Order of two Bloch levels at Γ in a tetragonal lattice with space group P4₁2₁2

A particle in the infinite continuum has H = −∇² + V, with

V = −0.3 C₁ − 0.4 C₂
C₁ = sin(x + y) cos z − sin(x − y) sin z
C₂ = sin 2x sin y + sin x sin 2y

The coordinates are the phases bᵢ·r of the cell's reciprocal basis, so ∇² = ∂x² + ∂y² + 1.5∂z², with energies in units of ħ²b₁²/2m. Reciprocal vectors G = (h, j, l) have integer entries, and |G|² = h² + j² + 1.5l².

At Bloch vector k = (0, 0, 0), sector A is even under (x, y, z) → (−x + π, y + π, −z + π/2), and odd under (−x, −y, z + π). Sector B is odd under (−x + π, y + π, −z + π/2) and (−y, −x, −z + π). Bound their lowest levels, E_A and E_B, and Δ = E_B − E_A.

Bounds are rounded outwards (lower ones down, upper ones up), and each term in a sum's upper bound is rounded up. Percentages and bounds on Δ come from the printed numbers.

Term by term V ≥ −(0.3×2 + 0.4×2) = −1.4, and subdividing the cell proves V ≥ v = −0.903.

Sector A has symmetrized waves of kinetic energy 1, 1.5, 2, …, of which seven are needed.

function | kinetic energy t | mean square
f₁ = sin x | 1 | 1/2
f₂ = cos x sin y | 2 | 1/4
f₃ = cos y cos z − cos y sin z | 2.5 | 1/2
f₄ = sin 2y | 4 | 1/2
f₅ = cos(2x + y) cos z − cos(2x − y) sin z | 6.5 | 1/2
f₆ = cos 2x sin 2y | 8 | 1/4
f₇ = cos 3x sin y | 10 | 1/4

C₁f₁ = (1/2) f₃ − (1/2) f₅
C₂f₁ = (1/2) f₂ + (1/2) f₄ − (1/2) f₆ − (1/2) f₇
Vf₁ = −0.2 f₂ − 0.15 f₃ − 0.2 f₄ + 0.15 f₅ + 0.2 f₆ + 0.2 f₇

So f₁ has energy θ = 1, and squared couplings (after normalization) w₂ = 0.2²/2 = 0.02, w₃ = 0.15² = 0.0225, w₄ = 0.2² = 0.04, w₅ = 0.15² = 0.0225, w₆ = 0.2²/2 = 0.02 and w₇ = 0.2²/2 = 0.02. Orthogonal to f₁, H ≥ t + v ≥ 1.5 − 0.903 = 0.597. By the Schur complement, any E below 0.597 with Σ w/(t + v − E) ≤ θ − E is a lower bound. At E = 0.59 the sum is 0.02/0.507 + 0.0225/1.007 + 0.04/2.507 + 0.0225/5.007 + 0.02/6.507 + 0.02/8.507 ≤ 0.040 + 0.023 + 0.016 + 0.005 + 0.004 + 0.003 = 0.091, and θ − E = 0.41, so E_A ≥ 0.59. Temple's inequality gives nothing from f₁, since 0.597, the bound on the sector's second level, doesn't exceed θ. V averages 0 in f₂, so f₁ + u f₂ has energy (1 − 0.2 u + u²)/(1 + 0.5 u²), and u = 0.2 gives E_A ≤ 0.99.

Sector B starts at t = 1, 2.5, 3.5, …, of which four are needed.

function | t | mean square
g₁ = cos x − cos y | 1 | 1
g₂ = sin x cos z − sin x sin z − sin y cos z − sin y sin z | 2.5 | 1
g₃ = sin(2x + y) cos z − sin(2x − y) sin z − sin(x + 2y) cos z + sin(x − 2y) sin z | 6.5 | 1
g₄ = sin 3x sin y − sin x sin 3y | 10 | 1/2

C₁g₁ = −(1/2) g₂ + (1/2) g₃
C₂g₁ = (1/2) g₄
Vg₁ = 0.15 g₂ − 0.15 g₃ − 0.2 g₄

Here θ = 1, and w₂ = 0.15² = 0.0225, w₃ = 0.15² = 0.0225 and w₄ = 0.2²/2 = 0.02. E must stay below 2.5 − 0.903 = 1.597. At E = 0.957 the sum is 0.0225/0.64 + 0.0225/4.64 + 0.02/8.14 ≤ 0.0352 + 0.0049 + 0.0025 = 0.0426, and θ − E = 0.043, so E_B ≥ 0.957. Temple's inequality, with variance Σw = 0.065, gives 1 − 0.065/0.597 ≥ 0.891. V averages 0 in g₂, so g₁ + u g₂ has energy (1 + 0.3 u + 2.5 u²)/(1 + u²), and u = −0.099 gives E_B ≤ 0.986.

So far −0.033 ≤ Δ ≤ 0.396, which leaves the order open. Now let P project on a sector's n functions of least kinetic energy, listed above or not. Ritz's upper bound ignores the rest. Schur's lower bound keeps the couplings to them, but lowers V to −0.903 among them. Aronszajn's lowers W = V + 0.903 ≥ 0 to WP(PWP)⁻¹PW, and also bounds the second level, which Temple's inequality needs.

sector | n | Ritz (upper) | Schur | Aronszajn | Temple | (upper − best lower)/splitting | time
A | 1 | 1.00 | 0.59 | 0.59 | no bound | 1134% | 4 ms
A | 3 | 0.980 | 0.918 | 0.922 | 0.705 | 160% | 4 ms
A | 7 | 0.966 | 0.935 | 0.937 | 0.745 | 80% | 5 ms
A | 16 | 0.9478 | 0.9418 | 0.9419 | 0.8633 | 16% | 6 ms
A | 38 | 0.942619 | 0.942522 | 0.942523 | 0.940310 | 0.27% | 9 ms
A | 87 | 0.9425300 | 0.9425288 | 0.9425288 | 0.9424791 | 0.0033% | 22 ms
A | 193 | 0.94252893 | 0.94252892 | 0.94252892 | 0.94252888 | 2.8×10⁻⁵% | 71 ms
B | 1 | 1.000 | 0.957 | 0.959 | 0.900 | 113% | 4 ms
B | 3 | 0.9851 | 0.9776 | 0.9777 | 0.9559 | 20% | 4 ms
B | 7 | 0.9810 | 0.9784 | 0.9784 | 0.9670 | 7.2% | 4 ms
B | 16 | 0.978687 | 0.978671 | 0.978671 | 0.978570 | 0.044% | 4 ms
B | 36 | 0.9786741 | 0.9786726 | 0.9786726 | 0.9786542 | 0.0042% | 7 ms
B | 80 | 0.97867268 | 0.97867267 | 0.97867267 | 0.97867266 | 2.8×10⁻⁵% | 15 ms

Hence 0.03614374 ≤ Δ ≤ 0.03614376, and A is lower. Among all the levels at this k (uncertified), E_A is shared by bands 3 and 4 and E_B is band 5.

First-order perturbation theory gives Δ = 0, missing the splitting. Second order gives 1 − 0.02/1 − 0.0225/1.5 − 0.04/3 − 0.0225/5.5 − 0.02/7 − 0.02/9 ≈ 0.9424964 for A, which is provably too low, by about 0.090% of |Δ|. For B it gives 1 − 0.0225/1.5 − 0.0225/5.5 − 0.02/9 ≈ 0.9786869, which is provably too high, by about 0.039% of |Δ|.

Against E_B ≈ 0.978673, at n = 7 the Ritz value, 0.980977, is 0.002304 too high and the Schur bound, 0.978426, is 0.000247 too low. The omitted part of the state has mean kinetic energy 10.0 and mean potential −0.05 (uncertified), where the bound assumes −0.903. Giving every omitted function the least of their kinetic energies, 7, makes the Schur bound 0.976934, which multiplies its error by 7.0. Using the floor −1.4 instead makes the Schur bound 0.978258, which multiplies its error by 1.7.